Free energy of the spin-½ Heisenberg model on the CdSO₄ net with two types of bond at T = 4

The infinite CdSO₄ net has sites A and B in each cell (x,y,z). With a bare letter meaning cell 0, the bonds of type 1 are the translates of A–B and A–B(0,0,−1); those of type 2 are the translates of A–A(0,1,0) and B–B(1,0,0). Each site has Pauli matrices σ = (X, Y, Z), and H is the sum of σᵢ·σⱼ over bonds of type 1 and −(1/2) σᵢ·σⱼ over bonds of type 2. Bound f = −T ln tr e^(−H/T) per site.

Bounds are rounded outwards (lower ones down, upper ones up). Gaps and their scale Δ come from the printed numbers, and Δ is rounded up.

Cover the lattice with copies of a tile of N sites. The product of their Gibbs states gives Nf ≤ −T ln tr e^(−H_tile/T) + ⟨cut bonds⟩ (Gibbs–Bogoliubov).

The tile 1 = A, 2 = B has these levels.
total spin 0: −3
total spin 1: 1
The trace is e^(3/4) + 3e^(−1/4) ≈ 4.4534, and the cut bonds average zero, so f ≤ −2.9873.

The tile 1 = B(0,0,−1), 2 = A, 3 = B, 4 = A(0,0,1), repeated by (1,0,0), (0,1,0) and (0,0,2), has these levels.
total spin 0: −3 − 2√3, −3 + 2√3
total spin 1: −1 − 2√2, −1, −1 + 2√2
total spin 2: 3
The trace is e^(1.616) + 3e^(0.9571) + 3e^(1/4) + e^(−0.116) + 3e^(−0.457) + 5e^(−3/4) ≈ 21.849, so f ≤ −3.0841.

The tile 1 = A(0,0,−1), 2 = B(0,0,−1), 3 = A, 4 = B, 5 = A(0,0,1), 6 = B(0,0,1), repeated by (1,0,0), (0,1,0) and (0,0,3), has these levels.
total spin 0: the characteristic polynomial has the factor E⁴ + 12E³ + 6E² − 148E − 63, and the levels are −9.974, −4.741, −3, −0.424, 3.140
total spin 1: −8.008, −5.686, −4.057, −3.491, −1.941, 0.172, 1.529, 2.627, 3.855
total spin 2: 1 − 2√3, −1, 1, 3, 1 + 2√3
total spin 3: 5
With them unrounded, the trace is e^(2.49) + 3e^(2.00) + 3e^(1.42) + e^(1.19) + 3e^(1.01) + … ≈ 107.23, so f ≤ −3.1166.

These are the bounds from the tiles found to keep the most squared coupling, with times that leave out that search.
N | bonds kept | f ≤ | time
2 | 1 of 4 | −2.9873 | <0.01 s
4 | 3 of 8 | −3.0841 | <0.01 s
6 | 5 of 12 | −3.1166 | <0.01 s
8 | 7 of 16 | −3.1328 | 0.01 s
10 | 9 of 20 | −3.1425 | 0.06 s
12 | 11 of 24 | −3.1490 | 1 s

Now order the sites by z, then y, then x, then letter. Give each a shield, a few earlier sites, and let h be its bonds to earlier sites. By strong subadditivity, f is at least the mean over sites of ⟨h⟩ − T[S(site and shield) − S(shield)]. Each term alone is at least −T ln λmax(R), where R is e^(−h/T) traced over the site.
A has the earlier neighbours A(0,−1,0), B(0,0,−1), and R has eigenvalues 2.205 (×3), 2.476. Its shield then grows by B(−1,0,0), B(0,1,−1), B(0,2,−1), B(0,−1,0).
B has the earlier neighbours A, B(−1,0,0), and R has eigenvalues 2.205 (×3), 2.476. Its shield then grows by B(0,−1,0), B(1,0,−1), A(1,−1,0), B(1,−1,0).
So −2 ln(2.476 × 2.476) gives f ≥ −3.63. The Markov entropy decomposition instead minimizes that mean over density matrices that agree wherever their images under H's symmetries overlap, with shields grown to k sites. Its gap to the best tiling's f ≤ −3.1490 is given relative to Δ = 0.512, the most that the best lower bound lets f lie below −T ln 2.
k | unknown averages | f ≥ | gap/Δ | time
2 | 3 | −3.3529 | 40% | 0.07 s
3 | 15 | −3.3034 | 30% | 0.2 s
4 | 46 | −3.2923 | 28% | 0.5 s
5 | 192 | −3.2861 | 27% | 2 s
6 | 720 | −3.2842 | 26% | 14 s

These are some uncertified averages in the density matrices that attain those bounds, with a dash where none of them holds the sites.
average | k = 2 | k = 3 | k = 6
⟨XX⟩ on A, B | −0.306 | −0.305 | −0.298
⟨XX⟩ on A, A(0,1,0) | 0.168 | 0.127 | 0.105
⟨ZZ⟩ on A, B(−1,0,0) | −0.415 | −0.127 | −0.039
⟨ZZ⟩ on A(0,−1,0), B(−1,0,0) | – | −0.429 | −0.011
⟨ZZ⟩ on B(0,0,−1), B(−1,0,0) | – | 0.195 | 0.023
⟨ZZ⟩ on B, B(0,−1,0) | – | 0.042 | 0.019
⟨ZZ⟩ on B(−1,0,0), B(0,−1,0) | – | 0.096 | 0.010

For comparison, the high-temperature series −T ln 2 − (15/8)T⁻¹ − (7/8)T⁻² + (149/64)T⁻³ is no bound. It is set beside the bounds on f here.
T | k = 5 ≥ | tiles ≤ | series
16 | −11.211 | −11.179 | −11.210
8 | −5.793 | −5.728 | −5.789
4 | −3.287 | −3.149 | −3.260
2 | −2.433 | −2.100 | −2.252
1 | −2.492 | −1.793 | −1.115